Conditions for an energy difference from 2-RDM bounds: one Ge–C π bond and two Ge–H σ bonds of germene with the three bonds at C each 24° out of plane

Germene (CH₄Ge, SMILES C=[GeH2]), with the three bonds at C each 24° out of plane. Bond lengths in Å: C–Ge 1.80; Ge–H5, Ge–H6 1.50. We keep 6 electrons in 6 localized RHF/def2-SVP orbitals, and freeze the other 36. Filled in the mean field: 1 = σ(Ge–H5), 2 = σ(Ge–H6), 3 = π(C–Ge). Empty: 4 = π*(C–Ge), 5 = σ*(Ge–H5), 6 = σ*(Ge–H6).

H = Σ h_pq E_pq + ½ Σ (pq|rs)(E_pq E_rs − δ_qr E_ps), where E_pq = a_p†a_q + b_p†b_q, and a and b annihilate up and down electrons. Our bounds are for this finite model, defined by these rounded integrals, with h_pq = h_qp, (pq|rs) = (qp|rs) = (rs|pq) and all others zero. Repulsion integrals under 10 were replaced by their mean field. All energies are in millihartree.
h11 = −2138, h22 = −2138, h33 = −1635, h44 = −1548, h55 = −1501, h66 = −1501, h12 = −77, h13 = 32, h14 = 4, h15 = −61, h16 = −66, h23 = 32, h24 = 4, h25 = −66, h26 = −61, h34 = 130, h35 = 40, h36 = 40, h45 = −44, h46 = −44, h56 = −55
(11|11) = 573, (11|22) = 268, (11|33) = 228, (11|44) = 270, (11|55) = 485, (11|66) = 292, (22|22) = 573, (22|33) = 228, (22|44) = 270, (22|55) = 292, (22|66) = 485, (33|33) = 390, (33|44) = 355, (33|55) = 248, (33|66) = 248, (44|44) = 358, (44|55) = 281, (44|66) = 281, (55|55) = 455, (55|66) = 304, (66|66) = 455
(14|14) = 16, (15|15) = 112, (16|16) = 18, (24|24) = 16, (25|25) = 18, (26|26) = 112, (34|34) = 114, (35|35) = 10, (36|36) = 10, (45|45) = 15, (46|46) = 15, (56|56) = 20
(11|14) = −15, (11|15) = −83, (11|25) = 39, (11|26) = 42, (11|34) = −51, (11|35) = −20, (11|45) = 16, (11|56) = 25, (22|15) = 42, (22|16) = 39, (22|24) = −15, (22|26) = −83, (22|34) = −51, (22|36) = −20, (22|46) = 16, (22|56) = 25, (33|14) = 10, (33|15) = 30, (33|24) = 10, (33|26) = 30, (33|34) = 72, (33|56) = −19, (44|15) = 34, (44|26) = 34, (44|34) = 31, (55|14) = −10, (55|15) = −68, (55|25) = 25, (55|26) = 39, (55|34) = −45, (55|35) = −12, (55|45) = 11, (55|56) = 16, (66|15) = 39, (66|16) = 25, (66|24) = −10, (66|26) = −68, (66|34) = −45, (66|36) = −12, (66|46) = 11, (66|56) = 16
(12|15) = 11, (12|26) = 11, (13|34) = 10, (14|15) = 10, (14|45) = 12, (15|16) = 12, (16|56) = 13, (23|34) = 10, (24|26) = 10, (24|46) = 12, (25|26) = 12, (25|56) = 13

Let Δ be the energy of the lowest triplet with 6 electrons less that of the lowest singlet with 6, which is a spin gap within these orbitals. The difference of two lower bounds only estimates Δ. A rigorous window takes each lower bound against the other state's upper bound, so its width is the sum of the two gaps. Which conditions narrow it? The variational 2-RDM (two-electron reduced density matrix) lower bound, or bootstrap, is a semidefinite program. Its unknowns are the one- and two-body moments (expectation values), and it minimizes ⟨H⟩ under conditions that the true state meets. The moments that it finds, the minimizer, need not be those of any state. They can be taken real, and averaged over spin rotations. For an open shell, averaging over rotations makes the program smaller but the bound weaker. We start with the sum rules ⟨N⟩ = 6, ⟨E_pq N⟩ = 6⟨E_pq⟩ and ⟨S²⟩ = 0 for the singlet, or ⟨N⟩ = 6, ⟨E_pq N⟩ = 6⟨E_pq⟩ and ⟨S²⟩ = 2 for the triplet, and with ⟨O†O⟩ ≥ 0 for every O that removes two electrons (the P condition), adds two (Q) or moves one (G). At each step we try further conditions, going on to larger ones, up to a limit, if none gains much. We shortlist them by their results, and from that list keep for both states the cheapest that narrows the window at least half as much as the best. Where a cost differs between the states we give the larger.

For orbital 1, say, α1 = a1†a1, β1 = b1†b1, α1′ = 1 − α1, n1 = E11, m1 = 2 − n1, q1 = n1 − 1, S1 is its spin, and z1, s1 and d1 project on zero, single and double occupation. Numbers are computed in floating point unless they are called proved. Proved bounds are rounded outwards. Unproved energies and gains can be off by 1 in their last digit, as we round them so that they add up. Working uses the printed numbers, an expectation value given without working uses the unrounded moments, and a 0 may be a small number rounded.

The upper bounds come from trial states. Their main configurations are given as the number of electrons in each orbital, with their weights rounded down.
With 6 electrons, the lowest singlet eigenvector is at −7442.188, with 222000 91.4%, 220200 6.5%, 022020 0.72%, 202002 0.72%, 221100 0.17%, 020220 0.05%.
With 6 electrons, the lowest triplet eigenvector is at −7345.221, with 221100 96.3%, 021120 0.76%, 201102 0.76%, 212100 0.66%, 122100 0.66%, 221010 0.24%.
They put Δ at 96.967.

Step 1. P, Q and G leave gaps of 1.560 and 6.272. So the difference of the two lower bounds has an error of −4.712, and the window on Δ has width 7.832.

We look at the singlet. We show a few of the moments, rounded, in units of 10⁻⁴. We mostly pick ones that differ a lot from the trial state's, or that a test below depends on.
moment | meaning | trial state | minimizer
m1m3 | holes in σ(Ge–H5) times holes in π(C–Ge) | 27 | 168
m2m3 | holes in σ(Ge–H6) times holes in π(C–Ge) | 27 | 168
m2n4 | holes in σ(Ge–H6) times electrons in π*(C–Ge) | 43 | 191
m3n5 | holes in π(C–Ge) times electrons in σ*(Ge–H5) | 26 | 166
E51² | a pair from σ(Ge–H5) to σ*(Ge–H5) | −1764 | −1848
E62² | a pair from σ(Ge–H6) to σ*(Ge–H6) | −1764 | −1848
E65n4 | an electron from σ*(Ge–H5) to σ*(Ge–H6), times electrons in π*(C–Ge) | 7 | −118
Against the trial state, the minimizer changes the terms of H that move no electrons by +2.94. Among the others, it saves most on moving a pair from σ(Ge–H5) to σ*(Ge–H5) (−0.95), then a pair from σ(Ge–H6) to σ*(Ge–H6) (−0.95), then an electron from σ*(Ge–H5) to σ*(Ge–H6) (−0.58).
With K = n4 + n5 + n6 electrons excited, ⟨K(K − 1)⟩/⟨K⟩ would be 1 for double excitations alone. It is 1.05 in the trial state and 1.47 in the minimizer, whose excitations come in larger bunches.

To find the numbered tests, we scan thousands of simple inequalities at the minimizer, and pick a few that it breaks, favouring short ones with a large estimated gain.

Erdahl's T1 condition is ⟨O†O + OO†⟩ ≥ 0 for any sum O of products of three annihilators. The three-body terms cancel.
(1) This tests the amplitude for moving an electron from σ*(Ge–H5) to σ*(Ge–H6) with the T1 operators u = a2a4b6 and v = a2a4b5, writing (u,v) for ⟨u†v + vu†⟩.
(u,u) = ⟨α2α4β6 + α2′α4′β6′⟩ = ⟨α2′ − α2′α4 − α2′β6 + α4β6⟩ = 102 − 48 − 93 + 43 = 4
(v,v) = ⟨α2α4β5 + α2′α4′β5′⟩ = ⟨α2′ − α2′α4 − α2′β5 + α4β5⟩ = 102 − 48 − 28 + 43 = 69
(u,v) = ⟨−b6†b5α2′ + b6†b5α4⟩ = −12 + (−32) = −44
For O = 2u + v, (O,O) = 4(4) + 69 + 4(−44) = −91, which is impossible. The trial state gives 65. Mixing in 91/156 ≈ 58% of the trial state would repair it, so alone it can close at most that much of the gap.

We look at the triplet.
moment | meaning | trial state | minimizer
s3 | π(C–Ge) singly occupied | 9857 | 9339
s4 | π*(C–Ge) singly occupied | 9940 | 9441
m1n5 | holes in σ(Ge–H5) times electrons in σ*(Ge–H5) | 329 | 523
S3·S6 | spin correlation of π(C–Ge) and σ*(Ge–H6) | 8 | 66
E51² | a pair from σ(Ge–H5) to σ*(Ge–H5) | −1743 | −2144
Against the trial state, the minimizer changes the terms of H that move no electrons by +9.44. Among the others, it saves most on moving a pair from σ(Ge–H5) to σ*(Ge–H5) (−4.49), then a pair from σ(Ge–H6) to σ*(Ge–H6) (−4.49), then a pair from π(C–Ge) to π*(C–Ge) (−2.95).

(2) X = β3 + α5 − α1′ takes integer values, so X(X − 1) ≥ 0.
⟨½X(X − 1)⟩ = ⟨α1′ − α1′β3 − α1′α5 + β3α5⟩ = 175 − 129 − 130 + 52 = −32, which is impossible. The trial state gives 8.8.

(3) The spin of π(C–Ge) can couple to σ*(Ge–H6) only while that holds one electron, and S3·S6 is −¾ in a singlet and ¼ in a triplet. So S3·S6 ≤ ¼ s6.
⟨¼ s6 − S3·S6⟩ = ¼(46) − 66 = −54.5, which is impossible. The trial state gives 2.

T2 is like T1, but for products of a creator followed by two annihilators. Braces limit O to some orbitals. Three sets in braces give the orbitals for each of O's three factors. Doublet or quartet limits O to that spin. We can ask that a few orbitals have a positive reduced density matrix, with only the electron numbers and spins that the other orbitals can complete. Its higher moments are new unknowns, shared with any other condition on those orbitals.
A condition's cost is its number of Lagrange multipliers: one for an equation or inequality, and r(r + 1)/2 for each spin block with r rows, which makes 2034 for P, Q and G. Its gain is the rise in the bound when we add it and solve again.
To search for good orbitals for a type of condition, we estimate the gains of many choices for one state, solve with up to three of the most promising, and list the best for that state. Other candidates may just take the orbitals of a numbered test. In all we solve with 19 conditions, and list 11.
condition | cost | singlet's gain | triplet's gain | error | width
(1) alone | 1 | 0.033 | 0.000 | −4.745 | 7.799
(3) alone | 1 | 0.000 | 0.486 | −4.226 | 7.346
T1 on {2}{4}{5,6} | 13 | 0.034 | 0.655 | −4.091 | 7.143
density matrix of {3,6} | 15 | 0.000 | 0.491 | −4.221 | 7.341
quartet T1 on {2,3,4,5,6} | 55 | 0.564 | 0.000 | −5.276 | 7.268
(2) for every choice of orbitals | 60 | 0.000 | 1.198 | −3.514 | 6.634
T2 on {1,4,5}†{4}{1,5} | 99 | 0.020 | 1.080 | −3.652 | 6.732
density matrix of {1,3,5} | 105 | 0.132 | 1.026 | −3.818 | 6.674
density matrix of {1,2,3} | 105 | 0.019 | 2.328 | −2.403 | 5.485
T1 on {2,3,4,6} | 220 | 0.179 | 2.023 | −2.868 | 5.630
density matrices of {1,2,3}, {2,3,5} and {2,4,6} | 315 | 0.181 | 3.099 | −1.794 | 4.552
We keep the density matrix of {1,2,3}, and the gaps become 1.541 and 3.944.

Step 2. The triplet has the larger gap.
moment | meaning | trial state | minimizer
d5 | σ*(Ge–H5) doubly occupied | 80 | 106
s3 | π(C–Ge) singly occupied | 9857 | 9682
s4 | π*(C–Ge) singly occupied | 9940 | 9798
m1n5 | holes in σ(Ge–H5) times electrons in σ*(Ge–H5) | 329 | 430
E51² | a pair from σ(Ge–H5) to σ*(Ge–H5) | −1743 | −1937

The negative eigenvalues of the whole T1 matrix, over spin orbitals, add up to −909 in those units, with most weight on products of the orbitals 145 (13%), 246 (13%), 135 (8%) and 236 (8%). Those of T2 add up to −3557, led by 1†26 (5%), 2†15 (5%), 1†14 (3%) and 2†24 (3%).

(4) This tests the amplitude for moving an electron from σ(Ge–H5) to σ*(Ge–H5) with the T1 operators u = a1b4a5, v = b1a4a5 and w = a1b1a4.
(u,u) = ⟨α1β4α5 + α1′β4′α5′⟩ = ⟨α1′ − α1′β4 − α1′α5 + β4α5⟩ = 152 − 74 − 107 + 33 = 4
(v,v) = ⟨β1α4α5 + β1′α4′α5′⟩ = ⟨β1′ − β1′α4 − β1′α5 + α4α5⟩ = 152 − 74 − 108 + 49 = 19
(w,w) = ⟨α1β1α4 + α1′β1′α4′⟩ = ⟨α4 + α1′β1′ − α1′α4 − β1′α4⟩ = 4923 + 110 − 48 − 74 = 4911
(u,v) = ⟨−a1†b4†b1a4⟩ = 26
(u,w) = ⟨a5†b4†b1a4⟩ = −175
(v,w) = ⟨−a5†a1β1′ + a5†a1α4⟩ = −(−12) + 113 = 125
For O = 16u − 12v + w, (O,O) = 256(4) + 144(19) + 4911 − 384(26) + 32(−175) − 24(125) = −9913, which is impossible. The trial state gives 3646. So alone it can close at most 9913/13559 ≈ 73% of the gap.

(5) W = S1·S5 − 3 S3·S5 vanishes unless σ*(Ge–H5) has an unpaired electron. If only orbital 1 has one too, W ≥ −¾, and if only 3 has, W ≥ −¾. If both have, W is −½ in the quartet and ½ ± ½√13 in the doublets. So, rounding down, W ≥ −(11/8) s5.
⟨(11/8) s5 + S1·S5 − 3 S3·S5⟩ = (11/8)(38) + 1 − 3(31) ≈ −40, which is impossible. The trial state gives 32.

We solve with 15 conditions, and list 8.
condition | cost | singlet's gain | triplet's gain | error | width
(4) alone | 1 | 0.000 | 0.095 | −2.308 | 5.390
T1 on {1,4,5} | 37 | 0.003 | 0.236 | −2.170 | 5.246
doublet T2 on {5,6}†{3}{4,5,6} | 78 | 0.456 | 0.370 | −2.489 | 4.659
density matrix of {1,3,5} | 105 | 0.134 | 0.314 | −2.223 | 5.037
density matrix of {2,4,6} | 105 | 0.161 | 0.612 | −1.952 | 4.712
T1 on {1,2,4,5} | 220 | 0.145 | 0.529 | −2.019 | 4.811
doublet T2 on {5,6}†{3,4}{3,4,5,6} | 300 | 0.519 | 0.710 | −2.212 | 4.256
density matrices of {2,4,6}, {3,5,6} and {4,5,6} | 315 | 0.653 | 1.558 | −1.498 | 3.274
We keep doublet T2 on {5,6}†{3,4}{3,4,5,6}, and the gaps become 1.022 and 3.234.

Step 3. The triplet has the larger gap.
moment | meaning | trial state | minimizer
s3 | π(C–Ge) singly occupied | 9857 | 9741
s4 | π*(C–Ge) singly occupied | 9940 | 9840
z1 | σ(Ge–H5) empty | 83 | 103
S1·S4 | spin correlation of σ(Ge–H5) and π*(C–Ge) | 13 | 43
E51² | a pair from σ(Ge–H5) to σ*(Ge–H5) | −1743 | −1857

(6) The spin of π*(C–Ge) can couple to σ(Ge–H5) only while that holds one electron. So S1·S4 ≤ ¼ s1.
⟨¼ s1 − S1·S4⟩ = ¼(85) − 43 = −21.75, which is impossible. The trial state gives 6.8. So alone it can close at most 21.75/28.55 ≈ 76% of the gap.

(7) This tests the spins and occupations of σ(Ge–H5), π*(C–Ge) and σ*(Ge–H5) with the T1 operators u = a1b4a5, v = b1a4a5 and w = a1b1a5.
(u,u) = ⟨α1β4α5 + α1′β4′α5′⟩ = ⟨α1′ − α1′β4 − α1′α5 + β4α5⟩ = 145 − 79 − 100 + 40 = 6
(v,v) = ⟨β1α4α5 + β1′α4′α5′⟩ = ⟨β1′ − β1′α4 − β1′α5 + α4α5⟩ = 145 − 79 − 101 + 48 = 13
(w,w) = ⟨α1β1α5 + α1′β1′α5′⟩ = ⟨α5 + α1′β1′ − α1′α5 − β1′α5⟩ = 120 + 103 − 100 − 101 = 22
(u,v) = ⟨−a1†b4†b1a4⟩ = 29
(u,w) = ⟨−b4†b1α1′ + b4†b1α5⟩ = −(−2) + (−10) = −8
(v,w) = ⟨a4†a1β1′ − a4†a1α5⟩ = −2 − (−7) = 5
For O = 2u − 2v + w, (O,O) = 4(6) + 4(13) + 22 − 8(29) + 4(−8) − 4(5) = −186, which is impossible. The trial state gives 62.

We solve with 11 conditions, and list 8.
condition | cost | singlet's gain | triplet's gain | error | width
(6) alone | 1 | 0.000 | 0.085 | −2.127 | 4.171
density matrix of {1,4} | 15 | 0.000 | 0.112 | −2.100 | 4.144
density matrix of {2,4,6} | 105 | 0.061 | 0.517 | −1.756 | 3.678
density matrix of {1,4,5} | 105 | 0.061 | 0.517 | −1.756 | 3.678
(7) for every choice of orbitals | 120 | 0.002 | 0.221 | −1.993 | 4.033
quartet T1 | 210 | 0.179 | 0.131 | −2.260 | 3.946
doublet T2 on {1,5}†{4,5}{1,3,4} | 253 | 0.000 | 0.339 | −1.873 | 3.917
density matrices of {1,4,5}, {2,4,6} and {3,4,5} | 315 | 0.108 | 1.205 | −1.115 | 2.943
We keep the density matrices of {1,4,5}, {2,4,6} and {3,4,5}, and the gaps become 0.914 and 2.029.

Step 4. The triplet has the larger gap. The unit is now 10⁻⁵.
moment | meaning | trial state | minimizer
m1m2 | holes in σ(Ge–H5) times holes in σ(Ge–H6) | 87 | 1244
m1n5 | holes in σ(Ge–H5) times electrons in σ*(Ge–H5) | 3287 | 3734
m1n6 | holes in σ(Ge–H5) times electrons in σ*(Ge–H6) | 146 | 1247
E62 | an electron from σ(Ge–H6) to σ*(Ge–H6) | 876 | 949
E21² | a pair from σ(Ge–H5) to σ(Ge–H6) | 365 | 828

(8) This tests the amplitude for moving an electron from π*(C–Ge) to σ*(Ge–H5) with the T1 operators u = a1b1a5, v = a2b2a5 and w = a1b1a4.
(u,u) = ⟨α1β1α5 + α1′β1′α5′⟩ = ⟨α5 + α1′β1′ − α1′α5 − β1′α5⟩ = 1130 + 935 − 922 − 945 = 198
(v,v) = ⟨α2β2α5 + α2′β2′α5′⟩ = ⟨α5 + α2′β2′ − α2′α5 − β2′α5⟩ = 1130 + 937 − 259 − 329 = 1479
(w,w) = ⟨α1β1α4 + α1′β1′α4′⟩ = ⟨α4 + α1′β1′ − α1′α4 − β1′α4⟩ = 49599 + 935 − 632 − 683 = 49219
(u,v) = ⟨a2†b2†b1a1⟩ = 414
(u,w) = ⟨a5†a4 − a5†a4α1′ − a5†a4β1′⟩ = 2648 − 66 − 72 = 2510
(v,w) = 0
For O = 20u − 5v − w, (O,O) = 400(198) + 25(1479) + 49219 − 200(414) − 40(2510) + 10(0) = −17806, which is impossible. The trial state gives 31073. So alone it can close at most 17806/48879 ≈ 36% of the gap.

We solve with 24 conditions, and list 9.
condition | cost | singlet's gain | triplet's gain | error | width
(8) alone | 1 | 0.000 | 0.030 | −1.085 | 2.913
T2 on {5,6}†{2}{4,5,6} | 99 | 0.042 | 0.167 | −0.990 | 2.734
T1 on {1,2,5,6} | 220 | 0.210 | 0.053 | −1.272 | 2.680
T1 on {2,3,5,6} | 220 | 0.040 | 0.188 | −0.967 | 2.715
doublet T2 on {1,2}†{5,6}{1,2,3} | 300 | 0.013 | 0.197 | −0.931 | 2.733
doublet T2 on {5,6}†{1,2,4}{4,5,6} | 595 | 0.088 | 0.299 | −0.904 | 2.556
T2 on {5,6}†{1,2,4}{4,5,6} | 731 | 0.090 | 0.299 | −0.906 | 2.554
density matrix of {1,2,5,6} | 860 | 0.404 | 0.830 | −0.689 | 1.709
T1 on {1,2,3,5,6} | 875 | 0.382 | 0.775 | −0.722 | 1.786
We keep the density matrix of {1,2,5,6}, and the gaps become 0.510 and 1.199.

Step 5. The triplet has the larger gap. The unit is now 10⁻⁴.
moment | meaning | trial state | minimizer
q3 | excess electrons in π(C–Ge) | 139 | 154
s3 | π(C–Ge) singly occupied | 9857 | 9833
n5n6 | electrons in σ*(Ge–H5) times electrons in σ*(Ge–H6) | 7 | 37
E62 | an electron from σ(Ge–H6) to σ*(Ge–H6) | 88 | 98
E65q3 | an electron from σ*(Ge–H5) to σ*(Ge–H6), times excess electrons in π(C–Ge) | 2 | 41

(9) This tests the amplitude for moving an electron from σ*(Ge–H5) to σ*(Ge–H6) with the T1 operators u = a3b3a5 and v = a3b3a6.
(u,u) = ⟨α3β3α5 + α3′β3′α5′⟩ = ⟨1 − α3 − β3 − α5 + α3β3 + α3α5 + β3α5⟩ = 10000 − 5077 − 5077 − 107 + 160 + 58 + 52 = 9
(v,v) = ⟨α3β3α6 + α3′β3′α6′⟩ = ⟨1 − α3 − β3 − α6 + α3β3 + α3α6 + β3α6⟩ = 10000 − 5077 − 5077 − 109 + 160 + 61 + 51 = 9
(u,v) = ⟨−a6†a5 + a6†a5α3 + a6†a5β3⟩ = −29 + 25 + 24 = 20
For O = u − v, (O,O) = 9 + 9 − 2(20) = −22, which is impossible. The trial state gives 5.4.

T2′ extends T2 by letting each of its two squares add its own single annihilators, on any of the same orbitals, to O.
We solve with 21 conditions, and list 9.
condition | cost | singlet's gain | triplet's gain | error | width
density matrix of {3,5,6} | 105 | 0.028 | 0.160 | −0.557 | 1.521
quartet T1 | 210 | 0.053 | 0.103 | −0.639 | 1.553
doublet T2 on {3,4,5,6}†{3}{3,4,6} | 210 | 0.001 | 0.019 | −0.671 | 1.689
T1 on {2,3,5,6} | 220 | 0.013 | 0.139 | −0.563 | 1.557
T2 on {5,6}†{1,2}{3,4,5,6} | 664 | 0.001 | 0.119 | −0.571 | 1.589
T1 on {2,3,4,5,6} | 875 | 0.138 | 0.309 | −0.518 | 1.262
doublet T2 on {5,6}†{1,2,3}{1,2,3,4,5,6} | 1485 | 0.008 | 0.183 | −0.514 | 1.518
density matrices of {1,4,5,6} and {3,4,5,6} | 1720 | 0.301 | 0.516 | −0.474 | 0.892
T2′ on {1,2,3,4}†{3,6}{3,4,5,6} | 2040 | 0.021 | 0.122 | −0.588 | 1.566
We keep T1 on {2,3,4,5,6}, and the gaps become 0.372 and 0.890.

Step 6. The triplet has the larger gap.
moment | meaning | trial state | minimizer
m1 | holes in σ(Ge–H5) | 245 | 263
s3 | π(C–Ge) singly occupied | 9857 | 9838
s4 | π*(C–Ge) singly occupied | 9940 | 9927
E51 | an electron from σ(Ge–H5) to σ*(Ge–H5) | 88 | 106
E62 | an electron from σ(Ge–H6) to σ*(Ge–H6) | 88 | 100

We solve with 15 conditions, and list 8.
condition | cost | singlet's gain | triplet's gain | error | width
quartet T1 | 210 | 0.018 | 0.009 | −0.527 | 1.235
density matrix of {3,4,5,6} | 860 | 0.127 | 0.149 | −0.496 | 0.986
density matrices of {1,3,4,5} and {1,3,4,6} | 1720 | 0.143 | 0.250 | −0.411 | 0.869
doublet T2 on {1,3,5,6}†{3,4}{1,3,4,5,6} | 2080 | 0.037 | 0.073 | −0.482 | 1.152
T2 on {1,3,4,6}†{1,3}{3,4,5,6} | 2236 | 0.029 | 0.050 | −0.497 | 1.183
all of T1 | 2695 | 0.250 | 0.505 | −0.263 | 0.507
T2′ on {1,2,3,4} | 2928 | 0.041 | 0.087 | −0.472 | 1.134
T2 on {1,2,3,4,5,6}†{1,3,4}{1,3,5} | 4236 | 0.055 | 0.075 | −0.498 | 1.132
We keep the density matrices of {1,3,4,5} and {1,3,4,6}, and the gaps become 0.229 and 0.640.

For comparison, P, Q and G would leave 0.132 and 0.532 with all of T1 at a cost of 2695, or 0.010 and 0.136 with all of T2′ at a cost of 30201.

For the member of the multiplet with Sz = S, which S₊ annihilates, instead of the average over rotations, P, Q and G alone would cost 5772 and leave an energy gap of 0.592 for the triplet.

For the conditions that we kept, the Lagrange multipliers write H as a constant plus terms with nonnegative expectation values (a sum-of-squares certificate, too long to print). Rounding them and the trial states, checking in exact arithmetic and rounding the result outwards proves −7442.419 ≤ E(singlet) ≤ −7442.188 and −7345.861 ≤ E(triplet) ≤ −7345.220.
So 96.327 ≤ Δ ≤ 97.199.